Spectral gap of a quantum graph with nine vertices and 14 wires

The wires are BH, EG of length 1; AB, CF, CH, DE, EF, FI, GI of length 2; AD, BC, DI, GH of length 3; AI of length 4. The Hamiltonian is −d²/dx², with ψ continuous and outgoing slopes that add up to zero at each vertex, so λ₁ = 0. Bound the gap λ₂. Does an extra wire raise it or lower it?

Bounds are rounded outwards (lower ones down, upper ones up). Percentages and ratios come from the printed bounds.

No single cut disconnects the graph, so rearrangement compares it with a ring of the same length 32: λ₂ ≥ π²/256 ≥ 0.0385.

From above, take ψ linear on each wire, with A = −1, B = 11, C = 12, D = −10, E = −5, F = 0, G = −3, H = 11, I = −7.

wire | ℓ | ∫ψ′² | ∫ψ | ∫ψ²
AB | 2 | 72 | 10 | 74
AD | 3 | 27 | −33/2 | 111
AI | 4 | 9 | −16 | 76
BC | 3 | 1/3 | 69/2 | 397
BH | 1 | 0 | 11 | 121
CF | 2 | 72 | 12 | 96
CH | 2 | 1/2 | 23 | 794/3
DE | 2 | 25/2 | −15 | 350/3
DI | 3 | 3 | −51/2 | 219
EF | 2 | 25/2 | −5 | 50/3
EG | 1 | 4 | −4 | 49/3
FI | 2 | 49/2 | −7 | 98/3
GH | 3 | 196/3 | 12 | 97
GI | 2 | 8 | −10 | 158/3
all | 32 | 932/3 | 7/2 | 5072/3

With its mean removed, λ₂ ≤ (932/3)/(5072/3 − (7/2)²/32) = 119296/649069 ≤ 0.1838.

On all such functions, ∫ψ′² − 0.18∫ψ² has the diagonal (0.5433, 1.473, 0.9133, 0.6867, 1.7, 1.14, 1.473, 1.473, 0.9233) and the off-diagonals −1.03 for ℓ = 1, −0.56 for ℓ = 2, −0.4233 for ℓ = 3 and −0.37 for ℓ = 4. Of its pivots 0.543, 0.896, 0.713, 0.085, −2.00, 1.72, 1.59, 1.83, 0.109, one is negative, so these functions' gap exceeds 0.18. The rest of a general ψ vanishes at the vertices, adds its energy without a cross term, and costs at least π²/16. By Cauchy–Schwarz, 1/λ₂ ≤ 1/0.18 + 16/π², so λ₂ ≥ 0.1393. Dividing the wires into equal elements, the same two arguments give:

length | nodes | lower | upper | width/upper | time
1 | 27 | 0.1659 | 0.1688 | 1.7% | 2 ms
1/2 | 59 | 0.16629 | 0.16701 | 0.43% | 6 ms
1/4 | 123 | 0.16639 | 0.16657 | 0.11% | 10 ms
1/8 | 251 | 0.166415 | 0.166460 | 0.027% | 60 ms

On a wire of length ℓ, a solution of energy k² is fixed by its end values, which allows an exact count. The number of levels below k² is Σ⌊kℓ/π⌋ plus the number of negative Gaussian pivots of the vertex matrix with diagonal Σ cot kℓ and off-diagonals −1/sin kℓ.

Here every kℓ is below π, so only the pivots count.

k | pivots, A to I | count
0.40795 | 1.24, 2.10, 1.70, −0.115, 20.6, 2.80, 3.21, 3.83, 5.8×10⁻⁵ | 1
0.40796 | 1.24, 2.10, 1.70, −0.116, 20.5, 2.80, 3.20, 3.83, −0.00078 | 2

The count alone gives 0.1664232 ≤ λ₂ ≤ 0.1664314, and its lower bound is 4.3 times the first one.

An extra wire adds both a connection and some length. The same count is repeated for four of the 36 pairs of vertices, starting where the trial ψ differs most.

added | ℓ | trial ψ at its vertices | new λ₂ ≥ | new λ₂ ≤ | change of midpoint
CD | 1 | 12, −10 | 0.23524 | 0.23525 | +41%
CD | 3 | 12, −10 | 0.20979 | 0.20980 | +26%
CD | 8 | 12, −10 | 0.13586 | 0.13587 | −18%
BG | 1 | 11, −3 | 0.18532 | 0.18533 | +11%
BG | 3 | 11, −3 | 0.17377 | 0.17378 | +4.4%
BG | 8 | 11, −3 | 0.12649 | 0.12650 | −24%
DG | 1 | −10, −3 | 0.17012 | 0.17013 | +2.2%
DG | 3 | −10, −3 | 0.15942 | 0.15943 | −4.2%
DG | 8 | −10, −3 | 0.11200 | 0.11202 | −33%
EG | 1 | −5, −3 | 0.16630 | 0.16632 | −0.07%
EG | 3 | −5, −3 | 0.16167 | 0.16168 | −2.9%
EG | 8 | −5, −3 | 0.10698 | 0.10699 | −36%

Among these, the largest rise is 41%, for CD of length 1, and the largest fall is 36%, for EG of length 8.